A sum of squares for two coupled anharmonic coordinates

(a) A particle in two dimensions has H = −∇² + V with V = x⁴/4 + 2y⁴ + 2x²y + y²/2 (ħ²/2m = 1). E₀ is its lowest energy. Enclose E₀ between a sum of squares and a Gaussian.
(b) As in (a), with V = x⁴/4 + 4y⁴ + 2x²y + y²/2.
(c) As in (a), with V = x⁴/4 + 9y⁴ + 2x²y + y²/2.

Bounds are rounded outwards (lower ones down, upper ones up). Gaps and percentages come from the rounded numbers as printed.

(a) For any real vector field W, H = ΣAᵢ†Aᵢ + U with Aᵢ = ∂ᵢ + Wᵢ and U = V + div W − |W|². So E₀ ≥ min U.

W = (0, y/2) has div W = 1/2 and |W|² = y²/4, so
  U = x⁴/4 + 2y⁴ + 2x²y + y²/4 + 1/2
    = (1/4)(x² − 2y² − 2)² + (y² − 7/8)² + (xy + x)² − 81/64
and E₀ ≥ −81/64 > −1.27.

W = (0, y + 2/3) has div W = 1 and |W|² = y² + 4y/3 + 4/9, so
  U = x⁴/4 + 2y⁴ + 2x²y − y²/2 − 4y/3 + 5/9
    = (1/4)(x² − y² + 2y − 1)² + (7/4)(y² + 2y/7 − 5/7)² + (1/2)(xy + x)² + (5/14)(y + 8/15)² − 31/45
and E₀ ≥ −31/45 > −0.69.

W = (0, x²/2 + 2y) has div W = 2 and |W|² = x⁴/4 + 2x²y + 4y², so
  U = 2y⁴ − 7y²/2 + 2
    = 2(y² − 7/8)² + 15/32
and E₀ ≥ 15/32 > 0.46.

Upper bound. Let ψ² be Gaussian with variances (α, β) and mean (0, y₀), so that its kinetic energy is 1/(4α) + 1/(4β). Here ⟨V⟩ = 3α²/4 + 2y₀⁴ + 12y₀²β + 6β² + 2y₀α + y₀²/2 + β/2. With α = 1/2, β = 1/4 and y₀ = −1/4, E₀ ≤ (1/2 + 1) + (3/16 + 73/128 − 1/4 + 5/32) = 277/128 < 2.17.

So 0.46 ≤ E₀ ≤ 2.17, a gap of 50% of the zero-point energy (3.40). Numerically (uncertified) E₀ ≈ 1.872. On the same scale the lower bounds −1.27, −0.69 and 0.46 miss it by 92%, 75% and 42%, and the upper by 8.8%.

(b) W = (x/2, y/2) has div W = 1 and |W|² = x²/4 + y²/4, so
  U = x⁴/4 + 4y⁴ + 2x²y − x²/4 + y²/4 + 1
    = (1/4)(x² − 9y²/4 + 3y/4 − 7/4)² + (175/64)(y² + 27y/175 − 79/175)² + (9/8)(xy + 13x/18)² + 11x²/288 + (381/700)(y + 121/127)² − 415/508
and E₀ ≥ −415/508 > −0.82.

W = (0, y) has div W = 1 and |W|² = y², so
  U = x⁴/4 + 4y⁴ + 2x²y − y²/2 + 1
    = (1/4)(x² − 14y²/5 + 2y/5 − 6/5)² + (51/25)(y² + 7y/51 − 31/51)² + (7/5)(xy + 9x/14)² + 3x²/140 + (113/510)(y + 148/113)² − 279/565
and E₀ ≥ −279/565 > −0.50.

W = (x/4, 3y/2 + 1/2) has div W = 7/4 and |W|² = x²/16 + 9y²/4 + 3y/2 + 1/4, so
  U = x⁴/4 + 4y⁴ + 2x²y − x²/16 − 7y²/4 − 3y/2 + 3/2
    = (1/4)(x² − y² + 2y − 9/8)² + (15/4)(y² + 2y/15 − 19/40)² + (1/2)(xy + x)² + (11/60)(y + 3/11)² + 57/176
and E₀ ≥ 57/176 > 0.32.

W = (x/4, 9x²/20 + 21y/10) has div W = 47/20 and |W|² = 81x⁴/400 + 189x²y/100 + x²/16 + 441y²/100, so
  U = 19x⁴/400 + 4y⁴ + 11x²y/100 − x²/16 − 391y²/100 + 47/20
    = (19/400)(x² − 8y²/19 + 12y/19 − 33/38)² + (1896/475)(y² + y/316 − 118/237)² + (1/25)(xy + 5x/8)² + 7x²/1600 + (87/7900)(y + 511/174)² + 6847/5568
and E₀ ≥ 6847/5568 > 1.22.

Upper bound. Here ⟨V⟩ = 3α²/4 + 4y₀⁴ + 24y₀²β + 12β² + 2y₀α + y₀²/2 + β/2. With α = 3/5, β = 1/5 and y₀ = −1/5, E₀ ≤ (5/12 + 5/4) + (27/100 + 424/625 − 6/25 + 3/25) = 18713/7500 < 2.50.

So 1.22 ≤ E₀ ≤ 2.50, a gap of 42% of the zero-point energy (3.07). Numerically (uncertified) E₀ ≈ 2.307. On the same scale the lower bounds −0.82, −0.50, 0.32 and 1.22 miss it by 102%, 91%, 65% and 35%, and the upper by 6.3%.

(c) W = (x/2, y/2) has div W = 1 and |W|² = x²/4 + y²/4, so
  U = x⁴/4 + 9y⁴ + 2x²y − x²/4 + y²/4 + 1
    = (1/4)(x² − 4y² − 3/2)² + 5(y² − 13/40)² + 2(xy + x/2)² + y²/2 − 29/320
and E₀ ≥ −29/320 > −0.10.

W = (x/4, 3y/2) has div W = 7/4 and |W|² = x²/16 + 9y²/4, so
  U = x⁴/4 + 9y⁴ + 2x²y − x²/16 − 7y²/4 + 7/4
    = (1/4)(x² − 4y² − 9/8)² + 5(y² − 2/5)² + 2(xy + x/2)² + 811/1280
and E₀ ≥ 811/1280 > 0.63.

W = (x/3, 2y + 1/3) has div W = 7/3 and |W|² = x²/9 + 4y² + 4y/3 + 1/9, so
  U = x⁴/4 + 9y⁴ + 2x²y − x²/9 − 7y²/2 − 4y/3 + 20/9
    = (1/4)(x² − 2y² + 2y − 13/18)² + 8(y² + y/8 − 103/288)² + (xy + x/2)² + (3/8)(y + 5/36)² + 917/864
and E₀ ≥ 917/864 > 1.06.

W = (2x/5, 2x²/5 + 12y/5) has div W = 14/5 and |W|² = 4x⁴/25 + 48x²y/25 + 4x²/25 + 144y²/25, so
  U = 9x⁴/100 + 9y⁴ + 2x²y/25 − 4x²/25 − 263y²/50 + 14/5
    = (9/100)(x² + 4y/9 − 8/9)² + 9(y² − 91/300)² + (41/225)(y + 8/41)² + 776479/410000
and E₀ ≥ 776479/410000 > 1.89.

Upper bound. Here ⟨V⟩ = 3α²/4 + 9y₀⁴ + 54y₀²β + 27β² + 2y₀α + y₀²/2 + β/2. With α = 1/2, β = 1/6 and y₀ = 0, E₀ ≤ (1/2 + 3/2) + (3/16 + 3/4 + 1/12) = 145/48 < 3.03.

So 1.89 ≤ E₀ ≤ 3.03, a gap of 36% of the zero-point energy (3.21). Numerically (uncertified) E₀ ≈ 2.871. On the same scale the lower bounds −0.10, 0.63, 1.06 and 1.89 miss it by 93%, 70%, 56% and 31%, and the upper by 5.0%.